Lattice gas on the bcc lattice, with a hard core, V₂, V₃ and V₄

The infinite bcc lattice consists of the integer points (x, y, z) with all three coordinates even or all odd, with metric R² = x² + y² + z². Each site has an occupation n = 0 or 1, and H = Σ V nᵢnⱼ, counting each pair once, with couplings labelled by symmetry class. No two particles may form a pair of class 1.

class | R² | example | pairs per site
1 | 3 | (0,0,0) to (1,1,1) | 4
2 | 4 | (0,0,0) to (2,0,0) | 3
3 | 8 | (0,0,0) to (2,2,0) | 6
4 | 11 | (0,0,0) to (3,1,1) | 12

Bound the least energy per site E₀ at each density θ from 0 to close packing, for (V₂, V₃, V₄) = (−4, 1, −1), (8, 5, 8), (6, 1, 2), (10, −4, 1), (−6, 3, 1), (−4, 3, 1) and (5, −1, −2).

With spatial averages θ = ⟨n⟩ and P = ⟨nᵢnⱼ⟩, the energy per site is E = 3V₂P₂ + 6V₃P₃ + 12V₄P₄. An inequality that holds in every state of a small cluster can be averaged over all the cluster's symmetry images. That makes it a linear constraint on these moments in any configuration, periodic or not. Below, a, b, c, … are the values on a cluster's sites, in order, and brackets give the classes of their pairs. Coexisting domains of two structures attain the chord between their points (θ, E). Kanamori's method proves a chord to be E₀ by writing E minus the chord as a sum of nonnegative terms.

For (−4, 1, −1), E = −12P₂ + 6P₃ − 12P₄. A search of periodic cells suggests these structures, with moments (θ, P₂, P₃, P₄):
I: the empty lattice; (0, 0, 0, 0); E = 0
II: particles only where z ≡ 0 mod 3 (3-site cell, C11b order); (1/3, 2/9, 1/9, 1/9); E = −10/3
III: particles only where x ≡ 0 mod 2 (2-site cell, B2 order); (1/2, 1/2, 1/2, 0); E = −3

On the right triangle a (0,0,0), b (2,0,0), c (0,2,0) [ab, ac in class 2; bc in 3], the integer N = b+c−a has ⟨N⟩ = θ and ⟨N²⟩ = 3θ − 4P₂ + 2P₃, so N(N−1) ≥ 0 gives L₁ = θ − 2P₂ + P₃ ≥ 0.
On the triangle a (−2,0,0), b (0,0,0), c (1,1,1) [bc excluded; ab in 2; ac in 4], (b+c−a)(b+c−a−1) ≥ 0 gives L₂ = θ − P₂ − P₄ ≥ 0.
On a (0,0,0), b (1,1,1), c (3,1,1), d (0,2,2) [ab, bd excluded; bc in 2; ad in 3; ac, cd in 4], N = a+b−c+d has ⟨N⟩ = 2θ and ⟨N²⟩ = 4θ − 2P₂ + 2P₃ − 4P₄, so N(N−1) ≥ 0 gives L₃ = θ − P₂ + P₃ − 2P₄ ≥ 0.
Chord I–II is exact, as E + 10θ = 2L₁ + 4L₂ + 4L₃ ≥ 0.
On the rhombus a (1,−1,−1), b (0,0,0), c (2,0,0), d (1,1,1) [ab, ac, bd, cd excluded; bc in 2; ad in 3], N = a+b+c+d has ⟨N⟩ = 4θ and ⟨N²⟩ = 4θ + 2P₂ + 2P₃, so (N−1)(N−2) ≥ 0 gives L₄ = 1 − 4θ + P₂ + P₃ ≥ 0.
Chord II–III is exact, as E − (2θ − 4) = 2L₁ + 12L₂ + 4L₄ ≥ 0.
On (0,0,0), (2,2,0) [in class 3], L₅ = ⟨b(1−a)⟩ = θ − P₃ ≥ 0.
Also 1/2 − θ = (1/4)L₁ + (1/2)L₄ + (3/4)L₅, so III is close-packed.

So at chemical potential μ the ground state has θ = 1/3 for −10 < μ < 2. A linear program at fixed θ also bounds E₀, starting from the range that the one-site moment leaves each term alone (Fréchet's inequalities). The table gives its bound at the θ of II and III as larger clusters are admitted, and the worst gap there, relative to |E| = 10/3 of II.

θ | 1/3 | 1/2 | gap
each term alone (Fréchet) | −8 | −12 | 270%
plus L on ≤ 3 sites | −4 | −6 | 90%
plus L on ≤ 4 sites | −10/3 | −3 | 0

For (8, 5, 8), E = 24P₂ + 30P₃ + 96P₄. The candidates are:
I: θ = 0, E = 0
IV: particles only at (0,0,0), with periods (2,2,2), (2,−2,2), (−2,2,2) (8-site cell, space group Im-3m); (1/8, 0, 0, 0); E = 0
V: particles only at (0,0,0), with periods (0,2,0), (2,0,2), (2,0,−2) (4-site cell, space group P4/mmm); (1/4, 1/12, 1/12, 0); E = 9/2
VI: particles only at (0,0,0), (2,0,0), (0,0,2), with periods (2,2,2), (2,−2,2), (−2,2,2) (8-site cell, space group Im-3m); (3/8, 1/4, 1/4, 0); E = 27/2
III: θ = 1/2, E = 27

Chord I–IV is exact, as E = 24P₂ + 30P₃ + 96P₄ ≥ 0.
On a (1,−1,−1), b (−1,1,−1), c (0,0,0), d (2,0,0), e (0,2,0), f (−1,−1,1), g (1,1,1), k (0,0,2) [ac, ad, bc, be, cf, cg, dg, eg, fk, gk excluded; cd, ce, ck in 2; ab, af, ag, bf, bg, de, dk, ek, fg in 3; ae, ak, bd, bk, df, ef in 4], N = a+b+c+d+e+f+g+k has ⟨N⟩ = 8θ and ⟨N²⟩ = 8θ + 6P₂ + 18P₃ + 12P₄, so (N−1)(N−2) ≥ 0 gives L₆ = 1 − 8θ + 3P₂ + 9P₃ + 6P₄ ≥ 0.
On a (1,1,−1), b (0,0,0), c (2,0,0), d (0,2,0), e (1,−1,1), f (−1,1,1), g (1,1,1), k (0,0,2) [ab, ac, ad, be, bf, bg, ce, cg, df, dg, ek, fk, gk excluded; ag, bc, bd, bk, eg, fg in 2; ae, af, cd, ck, dk, ef in 3; ak, cf, de in 4], N = a+b+c+d+e+f+g+k has ⟨N⟩ = 8θ and ⟨N²⟩ = 8θ + 12P₂ + 12P₃ + 6P₄, so (N−1)(N−2) ≥ 0 gives L₇ = 1 − 8θ + 6P₂ + 6P₃ + 3P₄ ≥ 0.
Chord IV–V is exact, as E − (36θ − 9/2) = L₆ + (7/2)L₇ + (159/2)P₄ ≥ 0.
On the sites of L₆, N = a+b+c+d+e+f+g+k has ⟨N⟩ = 8θ and ⟨N²⟩ = 8θ + 6P₂ + 18P₃ + 12P₄, so (N−2)(N−3) ≥ 0 gives L₈ = 3 − 16θ + 3P₂ + 9P₃ + 6P₄ ≥ 0.
On the sites of L₇, N = a+b+c+d+e+f+g+k has ⟨N⟩ = 8θ and ⟨N²⟩ = 8θ + 12P₂ + 12P₃ + 6P₄, so (N−2)(N−3) ≥ 0 gives L₉ = 3 − 16θ + 6P₂ + 6P₃ + 3P₄ ≥ 0.
Chord V–VI is exact, as E − (72θ − 27/2) = L₈ + (7/2)L₉ + (159/2)P₄ ≥ 0.
On the tetrahedron a (−1,1,−1), b (0,0,0), c (2,2,0), d (1,1,1) [ab, bd, cd excluded; ad, bc in 3; ac in 4], N = a+b+c+d has ⟨N⟩ = 4θ and ⟨N²⟩ = 4θ + 4P₃ + 2P₄, so (N−1)(N−2) ≥ 0 gives L₁₀ = 1 − 4θ + 2P₃ + P₄ ≥ 0.
Chord VI–III is exact, as E − (108θ − 27) = 24L₄ + 3L₁₀ + 93P₄ ≥ 0.
So θ = 1/8 for 0 < μ < 36, θ = 1/4 for 36 < μ < 72 and θ = 3/8 for 72 < μ < 108. At θ = 1/2 the linear program's bound, with Fréchet's inequalities always kept, drops from 27 to 23 without L₄. No other single L matters there.

For (6, 1, 2), E = 18P₂ + 6P₃ + 24P₄. The candidates are:
I: θ = 0, E = 0
IV: θ = 1/8, E = 0
VII: particles only where x + y + z ≡ 0 mod 4 (4-site cell, D0₃ order); (1/4, 0, 1/4, 0); E = 3/2
VI: θ = 3/8, E = 6
III: θ = 1/2, E = 12

Chord I–IV is exact, as E = 18P₂ + 6P₃ + 24P₄ ≥ 0.
On a (−1,1,−1), b (1,1,−1), c (0,0,0), d (2,0,0), e (0,2,0), f (2,2,0), g (−1,1,1), k (1,1,1) [ac, ae, bc, bd, be, bf, cg, ck, dk, eg, ek, fk excluded; ab, ag, bk, cd, ce, df, ef, gk in 2; ak, bg, cf, de in 3; ad, af, dg, fg in 4], N = a+b+c+d+e+f+g+k has ⟨N⟩ = 8θ and ⟨N²⟩ = 8θ + 16P₂ + 8P₃ + 8P₄, so (N−1)(N−2) ≥ 0 gives L₁₁ = 1 − 8θ + 8P₂ + 4P₃ + 4P₄ ≥ 0.
Chord IV–VII is exact, as E − (12θ − 3/2) = (3/2)L₁₁ + 6P₂ + 18P₄ ≥ 0.
On the tetrahedron a (0,0,0), b (2,0,0), c (1,−1,1), d (1,1,1) [ac, ad, bc, bd excluded; ab, cd in 2], N = a+b+c+d has ⟨N⟩ = 4θ and ⟨N²⟩ = 4θ + 4P₂, so (N−1)(N−2) ≥ 0 gives L₁₂ = 1 − 4θ + 2P₂ ≥ 0.
On the sites of L₁₁, N = a+b+c+d+e+f+g+k has ⟨N⟩ = 8θ and ⟨N²⟩ = 8θ + 16P₂ + 8P₃ + 8P₄, so (N−2)(N−3) ≥ 0 gives L₁₃ = 3 − 16θ + 8P₂ + 4P₃ + 4P₄ ≥ 0.
Chord VII–VI is exact, as E − (36θ − 15/2) = 3L₁₂ + (3/2)L₁₃ + 18P₄ ≥ 0.
Chord VI–III is exact, as E − (48θ − 12) = 6L₄ + 6L₁₂ + 24P₄ ≥ 0.
So θ = 1/8 for 0 < μ < 12, θ = 1/4 for 12 < μ < 36 and θ = 3/8 for 36 < μ < 48.

For (10, −4, 1), E = 30P₂ − 24P₃ + 12P₄. The candidates are:
I: θ = 0, E = 0
VII: θ = 1/4, E = −6
III: θ = 1/2, E = 3

Chord I–VII is exact, as E + 24θ = 24L₅ + 30P₂ + 12P₄ ≥ 0.
Chord VII–III is exact, as E − (36θ − 15) = 24L₅ + 15L₁₂ + 12P₄ ≥ 0.
So θ = 1/4 for −24 < μ < 36.

For (−6, 3, 1), E = −18P₂ + 18P₃ + 12P₄. The candidates are:
I: θ = 0, E = 0
VIII: particles only where z ≡ 0 mod 4 (4-site cell, space group P4/mmm); (1/4, 1/6, 1/12, 0); E = −3/2
III: θ = 1/2, E = 0

On the tetrahedron a (0,0,0), b (2,0,0), c (0,2,0), d (0,0,2) [ab, ac, ad in 2; bc, bd, cd in 3], N = b+c+d−a has ⟨N⟩ = 2θ and ⟨N²⟩ = 4θ − 6P₂ + 6P₃, so N(N−1) ≥ 0 gives L₁₄ = θ − 3P₂ + 3P₃ ≥ 0.
Chord I–VIII is exact, as E + 6θ = 6L₁₄ + 12P₄ ≥ 0.
On the sites of L₇, N = a−b+c+d+e+f−g+k has ⟨N⟩ = 4θ and ⟨N²⟩ = 8θ − 12P₂ + 12P₃ + 6P₄, so (N−1)(N−2) ≥ 0 gives L₁₅ = 1 − 2θ − 6P₂ + 6P₃ + 3P₄ ≥ 0.
Chord VIII–III is exact, as E − (6θ − 3) = 3L₁₅ + 3P₄ ≥ 0.
So θ = 1/4 for −6 < μ < 6.

For (−4, 3, 1), E = −12P₂ + 18P₃ + 12P₄. The candidates are:
I: θ = 0, E = 0
IX: particles only at (0,0,0), with periods (2,0,0), (0,4,0), (0,0,4) (8-site cell, space group P4/mmm); (1/8, 1/24, 0, 0); E = −1/2
VIII: θ = 1/4, E = −1/2
X: particles only at (0,0,0), (0,2,0), (0,0,2), with periods (2,0,0), (0,4,0), (0,0,4) (8-site cell, space group P4/mmm); (3/8, 7/24, 1/4, 0); E = 1
III: θ = 1/2, E = 3

Chord I–IX is exact, as E + 4θ = 4L₁₄ + 6P₃ + 12P₄ ≥ 0.
On a (0,0,−2), b (1,−1,−1), c (−1,1,−1), d (0,−2,0), e (−2,0,0), f (0,0,0), g (2,2,0), k (−1,−1,1), l (1,1,1), m (3,1,1), o (1,3,1), p (2,0,2), r (0,2,2), s (1,1,3), add these lines, whose means follow the arrows:
  −4(f + l) − 6(b + c + g + k + p + r) → −44θ
  −2(af + df + ef + lm + lo + ls) → −12P₂
  6(bc + bk + bl + ck + cl + fg + fp + fr + gp + gr + kl + pr) + 2(ad + ae + de + mo + ms + os) → 84P₃
  6(al + bg + bp + cg + cr + dl + el + fm + fo + fs + kp + kr) + 4(ak + be + cd + gs + mr + op) → 96P₄
  6(br + cp + gk) − 3(am + ao + dm + ds + eo + es) → 0, in a further class 7, with R² = 19
Over 612 allowed states the least sum is −6, so L₁₆ = 3 − 22θ − 6P₂ + 42P₃ + 48P₄ ≥ 0.
Chord IX–VIII is exact, as E + 1/2 = (11/3)L₁₄ + (1/6)L₁₆ + 4P₄ ≥ 0.
On a (−1,−1,−1), b (1,1,−1), c (0,−2,0), d (−2,0,0), e (0,0,0), f (2,0,0), g (0,2,0), k (1,−1,1), l (−1,1,1), m (0,0,2), add:
  12e − 3(c + d + f + g) − 4(a + b + k + l) − 6m → −22θ
  −3(ce + de + ef + eg) − 6em → −18P₂
  3(cm + dm + fm + gm) + 2(ab + ak + al + bk + bl + cd + fg + kl) + cf + dg → 30P₃
  4(am + bm) + 2(cl + dk + fl + gk) + af + ag + bc + bd → 20P₄
Over 104 allowed states the least sum is −6, so L₁₇ = 3 − 11θ − 9P₂ + 15P₃ + 10P₄ ≥ 0.
Chord VIII–X is exact, as E − (12θ − 7/2) = (1/2)L₁₅ + L₁₇ + (1/2)P₄ ≥ 0.
Chord X–III is exact, as E − (16θ − 5) = 3L₁₀ + 2L₁₅ + 3P₄ ≥ 0.
So θ = 1/8 for −4 < μ < 0, θ = 1/4 for 0 < μ < 12 and θ = 3/8 for 12 < μ < 16.

For (5, −1, −2), E = 15P₂ − 6P₃ − 24P₄. The candidates are:
I: θ = 0, E = 0
XI: particles only at (0,0,0), (−2,2,0), (1,3,1), (0,−2,2), (2,0,2), (−1,1,3), with periods (4,4,0), (4,0,4), (0,4,4) (32-site cell, space group Fd-3m); (3/16, 0, 1/16, 1/16); E = −15/8
VII: θ = 1/4, E = −3/2
II: θ = 1/3, E = 0
III: θ = 1/2, E = 9/2

On a (1,−1,−1), b (1,1,−1), c (0,0,0), d (2,0,0), e (0,2,0), f (2,2,0), g (1,−1,1), k (−1,1,1), l (3,1,1), m (0,0,2), o (2,0,2), p (0,2,2), r (2,2,2), add:
  2(p + r) + e + f + m + o → 8θ
  2(ab + cd) + ag + ef + ep + fr + mp + or → 10P₂
  bk + bl + gk + gl − (cf + co + de + dm + er + fp + mr + op) → −4P₃
  −(ae + af + am + ao + bm + bo + bp + br + eg + el + fg + fk + gp + gr + ko + lm) − 2(kr + lp) → −20P₄
  2(ak + al) − 2(cr + dp) → 0, in a further class 5, with R² = 12
Over 488 allowed states the least sum is 0, so L₁₈ = 4θ + 5P₂ − 2P₃ − 10P₄ ≥ 0.
On a (1,−1,−1), b (−1,1,−1), c (1,1,−1), d (0,0,0), e (2,0,0), f (0,2,0), g (2,2,0), k (−1,−1,1), l (1,−1,1), m (−1,1,1), o (1,1,1), p (0,0,2), r (2,0,2), s (0,2,2), add:
  2(a + b + g + k + r + s) → 12θ
  −2(ao + bo + dg + dr + ds + ko) → −12P₃
  −(af + ap + be + bp + cr + cs + ek + fk + gl + gm + ls + mr) − 2(ag + ar + bg + bs + kr + ks) → −24P₄
Over 544 allowed states the least sum is 0, so L₁₉ = θ − P₃ − 2P₄ ≥ 0.
Chord I–XI is exact, as E + 10θ = 2L₁₈ + 2L₁₉ + 5P₂ ≥ 0.
On the octahedron a (1,1,−1), b (0,0,0), c (2,0,0), d (0,2,0), e (2,2,0), f (1,1,1) [ab, ac, ad, ae, bf, cf, df, ef excluded; af, bc, bd, ce, de in 2; be, cd in 3], N = a+b+c+d+e+f has ⟨N⟩ = 6θ and ⟨N²⟩ = 6θ + 10P₂ + 4P₃, so (N−1)(N−2) ≥ 0 gives L₂₀ = 1 − 6θ + 5P₂ + 2P₃ ≥ 0.
Chord XI–VII is exact, as E − (6θ − 3) = 12L₁₉ + 3L₂₀ ≥ 0.
On a (1,1,−1), b (0,0,0), c (2,0,0), d (0,2,0), e (2,2,0), f (1,−1,1), g (−1,1,1), k (1,1,1), l (3,1,1), m (0,0,2), o (2,0,2), add:
  −(d + e + m + o) − 2(a + f) − 3(b + c) − 4k → −18θ
  2(ak + bc + fk) + bd + bm + ce + co → 10P₂
  dm + eo → 2P₃
  −(dl + eg + go + lm) → −4P₄
Over 119 allowed states the least sum is −4, so L₂₁ = 2 − 9θ + 5P₂ + P₃ − 2P₄ ≥ 0.
Chord VII–II is exact, as E − (18θ − 6) = 9L₁₉ + 3L₂₁ ≥ 0.
On a (1,1,−1), b (0,0,0), c (2,0,0), d (0,2,0), e (2,2,0), f (−1,1,1), g (1,1,1), add:
  −2(a + b + d + g) → −8θ
  2(ag + bd) → 4P₂
  −(cf + ef) → −2P₄
Over 26 allowed states the least sum is −2, so L₂₂ = 1 − 4θ + 2P₂ − P₄ ≥ 0.
Chord II–III is exact, as E − (27θ − 9) = (3/2)L₁ + (15/2)L₁₉ + 9L₂₂ ≥ 0.
So θ = 3/16 for −10 < μ < 6, θ = 1/4 for 6 < μ < 18 and θ = 1/3 for 18 < μ < 27.

The searches whose results were kept took 1 s, with candidate clusters and inequalities already listed.